Temple's bound by hand for the lowest Pᵉ level of charges −2, −1, +9 with masses 1, 1, ∞

Particles 1, 2 and 3 have charges −2, −1, +9 and masses 1, 1, ∞, and move in continuous space. With ħ = 1,
H = p₁²/2 + p₂²/2 − 18/r₁ − 9/r₂ + 2/r₁₂,
where r₁ and r₂ are measured from particle 3.
The Pᵉ sector has L = 1 and even parity. It has no s orbitals, so its continuum starts at E∞ = −40.5, the 2p energy of the pair (1, 3). Enclose its lowest level E₁ with a single exponential, relative to the binding energy B = E∞ − E₁.

Bounds are rounded outwards (lower ones down, upper ones up). Gaps and the final percentages come from the printed numbers.

The next level. Removing the positive term 2/r₁₂ lowers the first levels to −50.625 (2p2p), −45 (2p3p) and −43.03125 (2p4p). On 2p2p and 2p3p, r₁₂ has the matrix D ≈ [0.629858, −0.180429; −0.180429, 1.42344], and by Cauchy–Schwarz 1/r₁₂ is at least the operator that is D⁻¹ on them and 0 elsewhere (Bazley's projection). Adding 2D⁻¹ to their energies gives [−47.33004, 0.41765; 0.41765, −43.54201], with eigenvalues −47.376 and −43.497. 2p4p and the higher states stay put, so, rounding down, E₂ ≥ −43.5. With no level in between, (H − E₁)(H + 43.5) ≥ 0, which is Temple's E₁ ≥ ⟨H⟩ − σ²/(−43.5 − ⟨H⟩) for a state with ⟨H⟩ < −43.5 and variance σ².

An uncorrelated function. Take φ = A exp(−9r₁ − 3.8r₂), with wⱼ = xⱼ + iyⱼ, A = w₁z₂ − z₁w₂ and θᵢ the angle at particle i:
Hφ/φ = −47.72 − 1.4/r₂ + 2/r₁₂.
Here ⟨1/r₂⟩ = 1.9 and ⟨1/r₁₂⟩ ≈ 1.67301, so ⟨H⟩ ≈ −47.72000 − 2.66000 + 3.34602 = −47.03398, which rounds up to −47.0339. Also ⟨1/r₁₂²⟩ ≈ 3.54313, ⟨1/r₂²⟩ = 361/75 and ⟨1/(r₂r₁₂)⟩ ≈ 3.85896. The covariances of 1/r₂ and 1/r₁₂ are
[1.203, 0.6802; 0.6802, 0.7442].
Weighted by the coefficients in Hφ/φ, the diagonal gives 2.358 + 2.977 and the cross terms −3.809, so σ² ≈ 1.526. Subtracting 1.526/3.5339 gives −47.466 ≤ E₁ ≤ −47.0339.

A correlated function. Take φ = A exp(−9r₁ − 4.2r₂ + 0.2r₁₂):
Hφ/φ = −49.36 − 0.6/r₂ + 1.2/r₁₂ + 1.8 cos θ₁ + 0.84 cos θ₂.
Here ⟨1/r₂⟩ = 10884/5407, ⟨1/r₁₂⟩ = 9344/5407, ⟨cos θ₁⟩ = 10983/27035 and ⟨cos θ₂⟩ = 4707/5407, so ⟨H⟩ ≈ −49.36000 − 1.20777 + 2.07376 + 0.73125 + 0.73125 = −47.03151, which rounds up to −47.031. The covariances of 1/r₂, 1/r₁₂, cos θ₁ and cos θ₂ are
[1.367, 0.7204, 0.1601, −0.1194; 0.7204, 0.7766, −0.03648, −0.07818; 0.1601, −0.03648, 0.1667, −0.01737; −0.1194, −0.07818, −0.01737, 0.03128].
Weighted by the coefficients in Hφ/φ, the diagonal gives 0.4921 + 1.1183 + 0.5401 + 0.0221 and the cross terms −1.6306, so σ² ≈ 0.542. Subtracting 0.542/3.531 gives −47.185 ≤ E₁ ≤ −47.031.

For scale, a separate calculation with 91 Hylleraas terms gives −47.061441 ≤ E₁ ≤ −47.061407, whose upper end gives B ≈ 6.56. These are several choices of exp(−αr₁ − βr₂ + γr₁₂), some tuned on a coarse grid:
choice | α, β, γ | E₁ ≤ | σ² | E₁ ≥ | gap/B
hydrogenic | 9, 4.5, 0 | −46.810 | 3.744 | −47.942 | 0.17
tuned for ⟨H⟩ at γ = 0 | 9, 3.8, 0 | −47.0339 | 1.526 | −47.466 | 0.066
tuned for Temple at γ = 0 | 9, 3.8, 0 | −47.0339 | 1.526 | −47.466 | 0.066
tuned for ⟨H⟩ | 9, 4, 0.2 | −47.0523 | 0.525 | −47.201 | 0.023
tuned for Temple | 9, 4.2, 0.2 | −47.031 | 0.542 | −47.185 | 0.023
exact cusps | 9, 4.5, 0.5 | −46.962 | 3.071 | −47.850 | 0.14

One more term, ψ = (1 + t f) A exp(−9r₁ − 4.2r₂ + 0.2r₁₂), with t chosen for the lower bound:
f | t | E₁ ≤ | σ² | E₁ ≥ | gap/B
r₁₂² | −0.03 | −47.023 | 0.529 | −47.174 | 0.023
r₁r₂ cos θ₃ | 0.094 | −47.033 | 0.454 | −47.162 | 0.020
(r₁ − r₂)² | 0.023 | −47.0356 | 0.511 | −47.181 | 0.022
r₂² | 0.21 | −47.0546 | 0.405 | −47.169 | 0.017
The table leaves out f = r₁₂, r₁r₂, r₁, r₂ and (r₁₂ − r₂), each of which removes under 3% of the lower bound's error. For f = r₁r₂ cos θ₃, in Lehmann's form, E₁ ≥ −43.5 + ‖(H + 43.5)ψ‖²/⟨ψ|H + 43.5|ψ⟩ ≈ −43.5 − (13.014 − 1.6811t + 8.3359t²)/(3.5315 + 0.016513t − 0.24740t²), which at t = 0.094 is at least −47.162.

Measured from −47.061407, that function's upper bound is 0.43% of B higher and its lower bound 1.5% lower, against 54% without repulsion. Bazley's small matrix itself gives E₁ ≥ −47.38, which is 4.9% lower.